A sum of squares for six Majorana fermions with six couplings

The γᵢ are Hermitian, with γᵢγⱼ + γⱼγᵢ = 2δᵢⱼ, and act on 8 states, of both fermion parities. A string is a Hermitian product such as iγ₁γ₂, and squares to 1. Enclose the lowest eigenvalue E₀ of
  (a) H = −3γ₁γ₂γ₃γ₆ − 3γ₁γ₂γ₄γ₅ − γ₁γ₃γ₄γ₅ + 2γ₁γ₄γ₅γ₆ + 3γ₂γ₃γ₄γ₅ − 3γ₂γ₃γ₅γ₆
  (b) H = γ₁γ₂γ₃γ₆ + 2γ₁γ₂γ₄γ₅ − 2γ₁γ₃γ₄γ₅ − γ₁γ₄γ₅γ₆ + γ₂γ₃γ₄γ₅ − γ₂γ₃γ₅γ₆
  (c) H = −γ₁γ₂γ₃γ₆ + γ₁γ₂γ₄γ₅ − γ₁γ₃γ₄γ₅ − γ₁γ₄γ₅γ₆ + γ₂γ₃γ₄γ₅ + γ₂γ₃γ₅γ₆

Bounds are rounded outwards (lower ones down, upper ones up). Unless stated otherwise, percentages come from the rounded numbers as printed.

(a) Giving each term its own lowest eigenvalue, E₀ ≥ −15. The aim is to write the energy as a constant plus squares A†A, whose means cannot be negative. Take
  A₁ = 3 − 10γ₁γ₃γ₄γ₅ − 4γ₁γ₂ − 9γ₂γ₃ − 3γ₃γ₆
    A₁†A₁ = 215 − 60γ₁γ₃γ₄γ₅ + 80γ₂γ₃γ₄γ₅ − 180γ₁γ₂γ₄γ₅ + 60γ₁γ₄γ₅γ₆ − 24γ₁γ₂γ₃γ₆
  A₂ = 3γ₁γ₃γ₄γ₅ + γ₁γ₂ + γ₃γ₆ + 2γ₁γ₂γ₄γ₆ − 2γ₂γ₄γ₅γ₆
    A₂†A₂ = 19 + 10γ₂γ₃γ₄γ₅ + 10γ₁γ₄γ₅γ₆ − 12γ₂γ₃γ₅γ₆ − 14γ₁γ₂γ₃γ₆ + 4γ₁γ₂γ₃γ₄
  A₃ = γ₁γ₂γ₃γ₆ − 3γ₁γ₄γ₅γ₆ + 2γ₄γ₆ − 3γ₁γ₂γ₃γ₄
    A₃†A₃ = 23 + 6γ₂γ₃γ₄γ₅ − 4γ₁γ₂γ₃γ₄ − 18γ₂γ₃γ₅γ₆ − 12γ₁γ₂γ₃γ₆
Let W = A₁†A₁ + 6A₂†A₂ + 6A₃†A₃, and compare it with the energy term by term:
operator | coefficient in W | in 60H
γ₁γ₂γ₃γ₆ | −24 + 6·(−14) + 6·(−12) = −180 | −180
γ₁γ₂γ₄γ₅ | −180 | −180
γ₁γ₃γ₄γ₅ | −60 | −60
γ₁γ₄γ₅γ₆ | 60 + 6·10 = 120 | 120
γ₂γ₃γ₄γ₅ | 80 + 6·10 + 6·6 = 176 | 180
γ₂γ₃γ₅γ₆ | 6·(−12) + 6·(−18) = −180 | −180
γ₁γ₂γ₃γ₄ | 6·4 + 6·(−4) = 0 | 0
1 | 215 + 6·19 + 6·23 = 467 | 0
So 60H = W − 467 + 4γ₂γ₃γ₄γ₅. As ⟨W⟩ ≥ 0 and no string's mean exceeds 1 in size, E₀ ≥ (−467 − 4)/60 = −7.85.

For an upper bound, start from the uniform mixture with γ₁γ₂γ₄γ₅ = γ₁γ₂γ₃γ₆ = 1. With c = cos θ and s = sin θ, U = exp(iθG/2) has U†PU = cP + i·sPG if P anticommutes with G. Apply U in turn for
  G = iγ₁γ₅, c₁ = 21/29, s₁ = 20/29
  G = iγ₁γ₃, c₂ = 24/25, s₂ = 7/25
  G = iγ₂γ₃, c₃ = 24/25, s₃ = 7/25
Only products of the fixed strings have nonzero means in the starting state, so ⟨γ₁γ₂γ₃γ₆⟩ = c₁ = 21/29, ⟨γ₁γ₂γ₄γ₅⟩ = c₂c₃ = 576/625, ⟨γ₁γ₃γ₄γ₅⟩ = c₂s₃ = 168/625, ⟨γ₁γ₄γ₅γ₆⟩ = c₁s₂ = 147/725, ⟨γ₂γ₃γ₄γ₅⟩ = −s₂ = −7/25, ⟨γ₂γ₃γ₅γ₆⟩ = s₁c₂ = 96/145. This gives ⟨H⟩ = −3·(21/29) − 3·(576/625) − 168/625 + 2·(147/725) + 3·(−7/25) − 3·(96/145) ≤ −7.6267.

Hence −7.85 ≤ E₀ ≤ −7.6267, a gap of 2.9% of the trial energy's depth below the spectrum's mean (at 0). Numerically (uncertified) E₀ ≈ −7.7454, so the upper bound has 53% of the slack. Of the unrounded lower bound's slack in the ground state, in shares rounded to add up, the squares in turn hold 14%, 15%, 22%, and the leftover terms 49%.

(b) Term by term, E₀ ≥ −8. Take
  A₁ = 3γ₂ − 2γ₁γ₂γ₅ − 4γ₃γ₅γ₆
    A₁†A₁ = 29 − 24γ₂γ₃γ₅γ₆ + 16γ₁γ₂γ₃γ₆
  A₂ = 2γ₅ − 3γ₁γ₂γ₄ − γ₁γ₃γ₅ − 2γ₂γ₃γ₅ + γ₂γ₅γ₆
    A₂†A₂ = 19 + 12γ₁γ₂γ₄γ₅ + 6γ₂γ₃γ₄γ₅ − 12γ₁γ₃γ₄γ₅ − 6γ₁γ₄γ₅γ₆ + 2γ₁γ₂γ₃γ₆
Let W = A₁†A₁ + 4A₂†A₂:
operator | in W | in 24H
γ₁γ₂γ₃γ₆ | 16 + 4·2 = 24 | 24
γ₁γ₂γ₄γ₅ | 4·12 = 48 | 48
γ₁γ₃γ₄γ₅ | 4·(−12) = −48 | −48
γ₁γ₄γ₅γ₆ | 4·(−6) = −24 | −24
γ₂γ₃γ₄γ₅ | 4·6 = 24 | 24
γ₂γ₃γ₅γ₆ | −24 | −24
1 | 29 + 4·19 = 105 | 0
So 24H = W − 105. As ⟨W⟩ ≥ 0, E₀ ≥ −35/8 = −4.375.

For an upper bound, start from the uniform mixture with γ₁γ₃γ₄γ₅ = γ₂γ₃γ₅γ₆ = 1. Apply U in turn for
  G = iγ₂γ₃, c₁ = 21/29, s₁ = 20/29
  G = iγ₁γ₅, c₂ = 21/29, s₂ = 20/29
  G = iγ₄γ₆, c₃ = 40/41, s₃ = −9/41
Then ⟨γ₁γ₂γ₃γ₆⟩ = −s₂c₃ = −800/1189, ⟨γ₁γ₂γ₄γ₅⟩ = −s₁c₃ = −800/1189, ⟨γ₁γ₃γ₄γ₅⟩ = c₁c₃ = 840/1189, ⟨γ₁γ₄γ₅γ₆⟩ = 0, ⟨γ₂γ₃γ₄γ₅⟩ = c₂s₃ = −189/1189, ⟨γ₂γ₃γ₅γ₆⟩ = c₂c₃ = 840/1189. This gives ⟨H⟩ = −800/1189 + 2·(−800/1189) − 2·(840/1189) − 189/1189 − 840/1189 = −5109/1189 ≤ −4.2968.

Hence −4.375 ≤ E₀ ≤ −4.2968, a gap of 1.8% of the trial energy's depth below the spectrum's mean (at 0). Numerically E₀ ≈ −4.3285, so the lower bound has 59% of the slack. The squares hold 59%, 41%.

(c) Term by term, E₀ ≥ −6. Take
  A₁ = 2γ₁ − 2γ₂ + 2γ₁γ₂γ₃ − 5γ₃γ₄γ₅ + 2γ₁γ₃γ₆
    A₁†A₁ = 41 − 20γ₁γ₃γ₄γ₅ + 20γ₂γ₃γ₄γ₅ + 8γ₁γ₂γ₃γ₆ + 20γ₁γ₂γ₄γ₅ − 20γ₁γ₄γ₅γ₆
  A₂ = 8γ₂ + 7γ₁γ₃γ₆ + 5γ₃γ₅γ₆
    A₂†A₂ = 138 − 112γ₁γ₂γ₃γ₆ + 80γ₂γ₃γ₅γ₆
Let W = 4A₁†A₁ + A₂†A₂:
operator | in W | in 80H
γ₁γ₂γ₃γ₆ | 4·8 − 112 = −80 | −80
γ₁γ₂γ₄γ₅ | 4·20 = 80 | 80
γ₁γ₃γ₄γ₅ | 4·(−20) = −80 | −80
γ₁γ₄γ₅γ₆ | 4·(−20) = −80 | −80
γ₂γ₃γ₄γ₅ | 4·20 = 80 | 80
γ₂γ₃γ₅γ₆ | 80 | 80
1 | 4·41 + 138 = 302 | 0
So 80H = W − 302. Thus E₀ ≥ −3.775.

For an upper bound, start from the uniform mixture with γ₁γ₂γ₄γ₅ = −1, γ₁γ₂γ₃γ₆ = 1. Apply U in turn for
  G = iγ₁γ₃, c₁ = 3/5, s₁ = −4/5
  G = iγ₁γ₅, c₂ = 15/17, s₂ = −8/17
  G = iγ₂γ₃, c₃ = 21/29, s₃ = −20/29
Then ⟨γ₁γ₂γ₃γ₆⟩ = c₂ = 15/17, ⟨γ₁γ₂γ₄γ₅⟩ = −c₁c₃ = −63/145, ⟨γ₁γ₃γ₄γ₅⟩ = −c₁s₃ = 12/29, ⟨γ₁γ₄γ₅γ₆⟩ = −s₁ = 4/5, ⟨γ₂γ₃γ₄γ₅⟩ = s₁c₂ = −12/17, ⟨γ₂γ₃γ₅γ₆⟩ = s₂ = −8/17. This gives ⟨H⟩ = −15/17 − 63/145 − 12/29 − 4/5 − 12/17 − 8/17 = −9138/2465 ≤ −3.7070.

Hence −3.775 ≤ E₀ ≤ −3.7070, a gap of 1.8% of the trial energy's depth below the spectrum's mean (at 0). Numerically E₀ ≈ −3.7229, so the lower bound has 77% of the slack. The squares hold 62%, 38%.